Sums of squares for a spin-½ chain with XXZ, ZXX, XZ, ZX and Z terms

Each site n ∈ ℤ has a spin ½, with Pauli matrices Xₙ, Yₙ, Zₙ, and

H = Σₙ [−XₙXₙ₊₁Zₙ₊₂ − ZₙXₙ₊₁Xₙ₊₂ + 0.75 (XₙZₙ₊₁ + ZₙXₙ₊₁) − 0.25 Zₙ].

Bound the ground-state energy per site, e, by writing H as a constant plus squares.

Bounds are rounded outwards (lower ones down, upper ones up), but values after ≈ are rounded to the nearest. Gaps come from the printed numbers.

Term by term, e ≥ −3.75. Anticommuting terms do better, with a term shared among its translates where that helps: (−X₁X₂Z₃ + 0.75X₁Z₂ − 0.25Z₁)² = 1.625 and (−0.5Z₁X₂X₃ − 0.5Z₂X₃X₄ + 0.75Z₃X₄)² = 1.0625, so e ≥ −√1.625 − √1.0625 ≥ −2.306.

A square A†A has a nonnegative mean, and a Pauli string's lies in [−1, 1]. Write ≃ for equality once summed over translates.
A = 10 − 3Z₃ + 3Z₂X₃ + 3Z₃X₄ − 5Z₁X₂X₃ − 3Z₂X₃X₄ has A†A = 161 − 60Z₃ − 36X₄ + 60Z₂X₃ + 60Z₃X₄ − 100Z₁X₂X₃ − 60Z₂X₃X₄ ≃ 161 − 36X₁ − 60Z₁ + 120Z₁X₂ − 160Z₁X₂X₃.
B = 8 + 2X₃ + 2X₂Z₃ + 3X₃Z₄ − 3X₁X₂Z₃ − 3X₃X₄Z₅ has B†B = 99 − 12X₁ + 32X₃ + 12Z₄ + 32X₂Z₃ + 48X₃Z₄ − 12X₄Z₅ − 48X₁X₂Z₃ − 48X₃X₄Z₅ ≃ 99 + 20X₁ + 12Z₁ + 68X₁Z₂ − 96X₁X₂Z₃.
The summand of H is then ≃ (1/160) A†A + (1/96) B†B − 163/80 + (1/60) X₁ + (1/24) X₁Z₂, so e ≥ −163/80 − 1/60 − 1/24 = −503/240 ≈ −2.0958.

Matrix-product states of bond dimension χ give e ≤ −1.851 (χ = 2), −1.871 (χ = 4) and −1.8731 (χ = 8 to 32). From its unrounded means, the best has ⟨A†A⟩ = 16.1 and ⟨B†B⟩ = 9.5. With their weights these contribute 0.101 + 0.099 = 0.200 to its excess of about 0.223 over −503/240, and the leftover strings the rest. The best product state found has −1.6542, which puts the correlation energy at about 0.2189. Gaps to −1.8731 below are fractions of that.

A semidefinite program finds the best squares built from all strings, of limited length, in a window of sites, with leftover terms of H bounded by their size:

most factors | most sites spanned | window | strings | e ≥ | gap | time
1 | 1 | 4 | 13 | −3.516 | 751% | 0.02 s
1 | 1 | 12 | 37 | −3.516 | 751% | 0.04 s
2 | 2 | 4 | 40 | −2.024 | 69% | 0.04 s
2 | 2 | 10 | 112 | −1.951 | 36% | 0.5 s
2 | 3 | 6 | 100 | −1.895 | 10% | 0.3 s
3 | 3 | 4 | 112 | −1.914 | 19% | 0.2 s
3 | 3 | 6 | 208 | −1.893 | 9.1% | 3 s
2 | 3 | 10 | 184 | −1.8824 | 4.2% | 3 s

So −1.8824 ≤ e ≤ −1.8731. The lower bound comes from the row (2, 3, 10), by a separate certificate that is not printed. The row (2, 3, 6) falls from −1.895 to −1.906 when the squares may not use Xₙ anywhere, −1.899 without ZₙXₙ₊₁, −1.899 without XₙZₙ₊₁, −1.899 without Zₙ, −1.899 without XₙXₙ₊₂, −1.899 without YₙXₙ₊₁, −1.899 without XₙYₙ₊₁ and −1.897 without XₙXₙ₊₁. Other strings, which it uses no more than these, were not tested.

uncertified mean | best row's optimum | trial state
XₙXₙ₊₁Zₙ₊₂ | 0.467 | 0.453
ZₙXₙ₊₁Xₙ₊₂ | 0.467 | 0.453
XₙZₙ₊₁ | −0.551 | −0.559
ZₙXₙ₊₁ | −0.551 | −0.559
Zₙ | 0.487 | 0.512
Xₙ | −0.686 | −0.708